Three strictly correlated electrons in a dot of 11 squares

In the continuous plane, the density ρ is constant on unit squares, listed with their lowest corners: A (2,0) 0.1, B (1,1) 0.3, C (2,1) 0.4, D (3,1) 0.2, E (1,2) 0.4, F (2,2) 0.6, G (3,2) 0.3, H (0,3) 0.1, J (1,3) 0.2, K (2,3) 0.3, L (3,3) 0.1. Pairs at distance d repel with w = 1/d. V is the least mean repulsion of any plan, a joint distribution of the 3 positions with density ρ.

Bounds on V are rounded outwards (lower ones down, upper ones up). Gaps come from the printed numbers.

With ∫rρ = (7, 7.1) and ∫r²ρ = 37.400, the mean d² of a pair is at most (37.400 − 99.41/3) ≈ 4.263, which would need a fixed centre of mass. As w is falling and convex in d², V ≥ 1.452.

A plan on cell centres becomes a continuous one, with the same distances, when all particles slide together across their cells. This one gives V ≤ 1.846:
probability | cells | d² | repulsion, rounded
0.1 | AFJ | 4, 10, 2 | 0.500 + 0.316 + 0.707 = 1.523
0.2 | BFG | 2, 5, 1 | 0.707 + 0.447 + 1.000 = 2.154
0.1 | BFL | 2, 8, 2 | 0.707 + 0.354 + 0.707 = 1.768
0.1 | CEG | 2, 2, 4 | 0.707 + 0.707 + 0.500 = 1.914
0.3 | CEK | 2, 4, 2 | 0.707 + 0.500 + 0.707 = 1.914
0.1 | DFH | 2, 13, 5 | 0.707 + 0.277 + 0.447 = 1.431
0.1 | DFJ | 2, 8, 2 | 0.707 + 0.354 + 0.707 = 1.768

For a lower bound, take any plan and round each coordinate up or down at random, independently and without bias, to a mesh of spacing h. That adds a variance of h²/6 on average, so if w″ ≤ κ the repulsion rises by at most κh²/6 for each pair and axis, or κh² in all. Lowering 1/d to (3c² − d²)/(2c³) for d < c makes κ = 2/c³. Whatever the plan, each cell's weight goes equally to its corners, giving node occupations m. So for any potential u on the nodes, the rounded plan costs at least the mesh bound, Σmu + min(repulsion − Σu), minimized over all their configurations. For h = 1 and c = 2, with an optimal u rounded:
y = 0, x = 2, 3: m = 0.025, 0.025; u = 0.113, 0.11
y = 1, x = 1, 2, 3, 4: m = 0.075, 0.2, 0.175, 0.05; u = 0.232, 0.411, 0.37, 0.17
y = 2, x = 1, 2, 3, 4: m = 0.175, 0.425, 0.375, 0.125; u = 0.411, 0.656, 0.61, 0.316
y = 3, x = 0, 1, 2, 3, 4: m = 0.025, 0.175, 0.375, 0.325, 0.1; u = 0.11, 0.37, 0.61, 0.561, 0.28
y = 4, x = 0, 1, 2, 3, 4: m = 0.025, 0.075, 0.125, 0.1, 0.025; u = 0, 0.17, 0.316, 0.28, 0.093
Rounded down, Σmu is 1.3865 and the minimum is 0.0521, with particles at (3, 0), (1, 2) and (3, 3).

Finer meshes, with upper bounds from sliding plans across cells of side h (the best of which stands for V in gap/V), give
h | nodes | c | mesh bound | κh², rounded up | V ≥ | V ≤ | gap/V | time
1 | 20 | 2 | 1.438 | 0.250 | 1.188 | 1.846 | 40% | 0.03 s
1/2 | 61 | 1.8 | 1.538 | 0.086 | 1.452 | 1.679 | 14% | 0.06 s
1/3 | 124 | 1.6 | 1.589 | 0.055 | 1.534 | 1.659 | 7.6% | 0.3 s
1/4 | 209 | 1.6 | 1.593 | 0.031 | 1.562 | 1.652 | 5.5% | 1 s
1/6 | 445 | 1.5 | 1.613 | 0.017 | 1.596 | 1.647 | 3.1% | 13 s

Averages over the finest plan (uncertified):
one electron in | the others' centre | nearest neighbour
A, around (2.5, 0.5) | (2.2, 2.7) | 2.0
B, around (1.5, 1.5) | (2.7, 2.7) | 1.6
C, around (2.5, 1.5) | (2.2, 2.9) | 1.5
D, around (3.5, 1.5) | (2.0, 2.7) | 1.7
E, around (1.5, 2.5) | (2.9, 2.3) | 1.5
F, around (2.5, 2.5) | (2.2, 2.3) | 1.5
G, around (3.5, 2.5) | (1.9, 2.2) | 1.6
H, around (0.5, 3.5) | (2.6, 2.1) | 2.2
J, around (1.5, 3.5) | (2.7, 2.0) | 1.7
K, around (2.5, 3.5) | (2.3, 1.9) | 1.6
L, around (3.5, 3.5) | (2.1, 2.2) | 1.8